The transverse-field Ising model on a polyhedron of 6 triangles and 6 pentagons, at Γ = 2

With Pauli matrices on 14 sites, H = C − Γ Σ Xᵢ and C = Σ J ZᵢZⱼ over 24 bonds:
J = 2 on 1–7, 1–8, 3–4, 3–5, 4–12, 5–7, 6–10, 8–13, 9–10, 10–11, 12–14, 13–14
J = 1 on 1–2, 2–3, 2–14, 4–5, 4–11, 5–6, 6–7, 7–8, 8–9, 9–13, 11–12, 12–13
Bound the lowest energy E₀.

Bounds are rounded outwards (lower ones down, upper ones up), and the values g(b) are rounded down before they are summed. Errors come from the printed bounds.

C is least, −20, in 30 configurations, such as {1,2,4,5,10,12,13} down, which frustrates 1–2, 4–5, 4–12, 6–7, 7–8, 8–9, 12–13. So −20 − 14×2 = −48 ≤ E₀ ≤ −28, the energy with every X = 1. Give each site half of its bonds' energy, of size at most ½Σ|J|. Xᵢ anticommutes with that, so E₀ ≥ −√(2² + 1.5²) − 3×√(2² + 2²) − 3×√(2² + 2.5²) − 7×√(2² + 3²) ≥ −45.829. That ignores frustration. Sharing out only 0.5C, and bounding the rest by C's minimum, E₀ ≥ −0.5×20 − √(2² + 0.75²) − 3×√(2² + 1²) − 3×√(2² + 1.25²) − 7×√(2² + 1.5²) ≥ −43.420.

No off-diagonal element is positive, so E₀ ≥ min Hψ/ψ over configurations, for any ψ > 0 (Barta). Take ψ = r^(C/2) with r = 0.832. If flipping site i raises C by 2bᵢ, then Hψ/ψ = Σ g(bᵢ) with g(b) = −b/2 − 2×0.832ᵇ, which is at least −3.664 at b = 6, −3.298 at 5, −2.959 at 4, −2.652 at 3, −2.385 at 2, −2.164 at 1, −2 at 0, −1.904 at −1, −1.89 at −2, −1.973 at −3, −2.174 at −4, −2.517 at −5, −3.03 at −6. The worst configuration at 8 of the 27 values of C:
C | configurations | down spins of the worst | Hψ/ψ
−20 | 30 | {1,2,4,5,10,12,13} | g(6) + 2g(5) + 3g(4) + g(3) + 4g(2) + g(1) + 2g(0) ≥ −37.493
−18 | 70 | {2,4,5,7,8,10,12,13} | g(6) + 3g(5) + 3g(4) + g(3) + 6g(0) ≥ −37.087
−16 | 186 | {1,3,6,9,11,12} | g(6) + 2g(5) + 4g(4) + g(2) + g(1) + 3g(0) + g(−1) + g(−2) ≥ −36.439
−2 | 1434 | {2,4,5,10} | g(6) + g(5) + 2g(4) + g(3) + 2g(2) + g(0) + 2g(−2) + 2g(−3) + 2g(−6) ≥ −36.088
6 | 1324 | {2,4,10} | 2g(6) + g(3) + g(2) + g(1) + 2g(0) + g(−2) + 2g(−3) + g(−4) + 3g(−6) ≥ −35.629
16 | 246 | {1,3} | 2g(5) + g(1) + 4g(−2) + 3g(−4) + g(−5) + 3g(−6) ≥ −34.449
24 | 34 | {10} | g(6) + 3g(0) + g(−3) + 3g(−5) + 6g(−6) ≥ −37.368
36 | 2 | {} | g(−3) + 3g(−4) + 3g(−5) + 7g(−6) ≥ −37.256
The other 19 values of C give at least −36.415, so Barta's bound is E₀ ≥ −37.493.

The eigenvector certifies −34.28260 ≤ E₀ ≤ −34.28259. It has mean X ≈ 0.81, and weight ≈ 0.081 on the 30 minima of C. Optimized Barta and Rayleigh bounds, with sizes counted after symmetry, and errors from that upper end relative to the 6.28259 that it gains below −28:
  log ψ ∝ C (1 parameter): −37.473 (51%) and −34.054 (3.6%)
  a weight per bond (6 parameters): −36.617 (37%) and −34.121 (2.6%)
  + ZᵢZⱼ at distance 2 (14 parameters, 0.1 s): −34.907 (9.9%) and −34.263 (0.31%)
  + all ZᵢZⱼ (21 parameters, 0.1 s): −34.758 (7.6%) and −34.2754 (0.11%)
  + any function of each bᵢ (28 parameters, 0.4 s): −34.541 (4.1%) and −34.2801 (0.040%)
Minimizing ⟨H⟩ subject only to ⟨O†O⟩ ≥ 0 needs no enumeration. It gives −34.998 (11%; 68 moments) with O spanned by 1 and single Paulis, −34.998 (11%; 164 moments) with bond ZZ too and −34.345 (0.99%; 1186 moments, 1 s) with all bond strings.

The two simple lower bounds at other fields, each retuned, with wC shared out among the sites and the rest bounded by C's minimum:
Γ | w | anticommutation ≥ | r | Barta ≥ | E₀ ≤
0.25 | 0.05 | −22.95 | 0.6 | −21.22 | −20.52
1 | 0.25 | −31.71 | 0.7524 | −27.07 | −24.48
3 | 0.75 | −55.13 | 0.8728 | −49.35 | −46.41
10 | 1 | −144.72 | 0.9538 | −142.76 | −141.43